Solvable potentials from below for a linear-plus-quadratic potential in three dimensions

(a) A particle in three dimensions has H = −∇² + V with V = 9r² + r/4 (ħ²/2m = 1). E₀ < E₁ < … are its levels among radial states. Bound the first levels from below, each by its own solvable potential, and enclose the spacing E₁ − E₀.
(b) As in (a), with V = 9r² + 4r.

Bounds are rounded outwards (lower ones down, upper ones up). Percentages and bounds on E₁ − E₀ come from the rounded numbers as printed.

(a) Here ∇²ψ = ψ″ + 2ψ′/r, with weight r².

By the min–max principle, V ≥ V₀ + C everywhere puts each level at least C above the matching level of V₀. The best V₀ can differ for each n.

Level n = 0. The isotonic potential V₀ = 9r² − 99/(10000r²) has levels eₙ = 3(4n + 149/50). Since
  r²(V − V₀ − 4/25) = r³/4 − 4r²/25 + 99/10000 = (r − 9/20)²(r/4 + 79/8000) + (441/8000)(r − 53/140)² ≥ 0
min–max gives E₀ ≥ 447/50 + 4/25 = 91/10.

Level n = 1. The isotonic potential V₀ = 9r² − 49/(2500r²) has levels eₙ = 3(4n + 74/25). Since
  r²(V − V₀ − 3/16) = r³/4 − 3r²/16 + 49/2500 = (r − 1/2)²(r/4 + 1/16) + 159/40000 ≥ 0
min–max gives E₁ ≥ 522/25 + 3/16 = 8427/400.

Level n = 2. The isotonic potential V₀ = 9r² − 74/(5625r²) has levels eₙ = 3(4n + 223/75). Since
  r²(V − V₀ − 1/6) = r³/4 − r²/6 + 74/5625 = (r − 2/5)²(r/4 + 13/840) + (1/56)(r − 58/75)² ≥ 0
min–max gives E₂ ≥ 823/25 + 1/6 = 4963/150.

Upper bounds. The eigenvalues of H on any two-dimensional subspace, its Ritz values, lie above E₀ and E₁ in turn. Take φ = r² e^(−5r) and the orthogonal χ = (r − 7/10)φ. Matrix elements are taken as (g, Hh) = ∫(g′h′ + Vgh). Averaging over the normalized φ², ⟨rⁿ⁺¹⟩/⟨rⁿ⟩ = (n + 7)/10, so ⟨1/r²⟩ = 10/3, ⟨1/r⟩ = 5/3, ⟨r⟩ = 7/10, ⟨r²⟩ = 14/25, ⟨r³⟩ = 63/125 and ⟨r⁴⟩ = 63/125. Then
  (φ, Hφ) = ⟨9r² + r/4 + 25 − 20/r + 4/r²⟩ = 126/25 + 7/40 + 25 − 100/3 + 40/3 = 2043/200
  (φ, Hχ) = ⟨9r³ − 121r²/20 + 993r/40 − 85/2 + 20/r − 14/(5r²)⟩ = 567/125 − 847/250 + 6951/400 − 85/2 + 100/3 − 28/3 = 51/2000
  (χ, Hχ) = ⟨9r⁴ − 247r³/20 + 1453r²/50 − 25951r/400 + 225/4 − 91/(5r) + 49/(25r²)⟩ = 567/125 − 15561/2500 + 10171/625 − 181657/4000 + 225/4 − 91/3 + 98/15 = 32419/20000
  ‖χ‖² = ⟨r² − 7r/5 + 49/100⟩ = 14/25 − 49/50 + 49/100 = 7/100
The Ritz values solve (E − 2043/200)(E − 32419/1400) = 2601/280000, so E₀ ≤ 584/35 − √((9059/1400)² + 2601/280000) < 10.22 and E₁ ≤ 584/35 + √((9059/1400)² + 2601/280000) < 23.16.

So 9.10 ≤ E₀ ≤ 10.22 and 21.06 ≤ E₁ ≤ 23.16, which gives 10.84 ≤ E₁ − E₀ ≤ 14.06. Numerically (not certified) the levels are 9.162, 21.244 and 33.305, so the lower bounds 9.10, 21.06 and 33.08 miss by 0.51%, 1.5% and 1.9% of the first spacing.

(b) Level n = 0. The isotonic potential V₀ = 9r² − 5/(36r²) has levels eₙ = 3(4n + 8/3). Since
  r²(V − V₀ − 12/5) = 4r³ − 12r²/5 + 5/36 = (r − 2/5)²(4r + 4/5) + 49/4500 ≥ 0
min–max gives E₀ ≥ 8 + 12/5 = 52/5.

Level n = 1. The isotonic potential V₀ = 9r² − 3/(16r²) has levels eₙ = 3(4n + 5/2). Since
  r²(V − V₀ − 8/3) = 4r³ − 8r²/3 + 3/16 = 4r(r − 1/2)² + (4/3)(r − 3/8)² ≥ 0
min–max gives E₁ ≥ 39/2 + 8/3 = 133/6.

Level n = 2. With the same comparison to V₀ = 9r² − 3/(16r²), min–max gives E₂ ≥ 63/2 + 8/3 = 205/6.

Upper bounds. Take φ = r² e^(−5r) and the orthogonal χ = (r − 7/10)φ. Averaging over the normalized φ², ⟨rⁿ⁺¹⟩/⟨rⁿ⟩ = (n + 7)/10, so ⟨1/r²⟩ = 10/3, ⟨1/r⟩ = 5/3, ⟨r⟩ = 7/10, ⟨r²⟩ = 14/25, ⟨r³⟩ = 63/125 and ⟨r⁴⟩ = 63/125. Then
  (φ, Hφ) = ⟨9r² + 4r + 25 − 20/r + 4/r²⟩ = 126/25 + 14/5 + 25 − 100/3 + 40/3 = 321/25
  (φ, Hχ) = ⟨9r³ − 23r²/10 + 111r/5 − 85/2 + 20/r − 14/(5r²)⟩ = 567/125 − 161/125 + 777/50 − 85/2 + 100/3 − 28/3 = 36/125
  (χ, Hχ) = ⟨9r⁴ − 43r³/5 + 2381r²/100 − 1576r/25 + 225/4 − 91/(5r) + 49/(25r²)⟩ = 567/125 − 2709/625 + 16667/1250 − 5516/125 + 225/4 − 91/3 + 98/15 = 4643/2500
  ‖χ‖² = ⟨r² − 7r/5 + 49/100⟩ = 14/25 − 49/50 + 49/100 = 7/100
The Ritz values solve (E − 321/25)(E − 4643/175) = 5184/4375, so E₀ ≤ 689/35 − √((1198/175)² + 5184/4375) < 12.8 and E₁ ≤ 689/35 + √((1198/175)² + 5184/4375) < 26.7.

So 10.4 ≤ E₀ ≤ 12.8 and 22.1 ≤ E₁ ≤ 26.7, which gives 9.3 ≤ E₁ − E₀ ≤ 16.3. Numerically (not certified) the levels are 11.52, 24.82 and 37.80, so the lower bounds 10.4, 22.1 and 34.1 miss by 8.4%, 20% and 28% of the first spacing.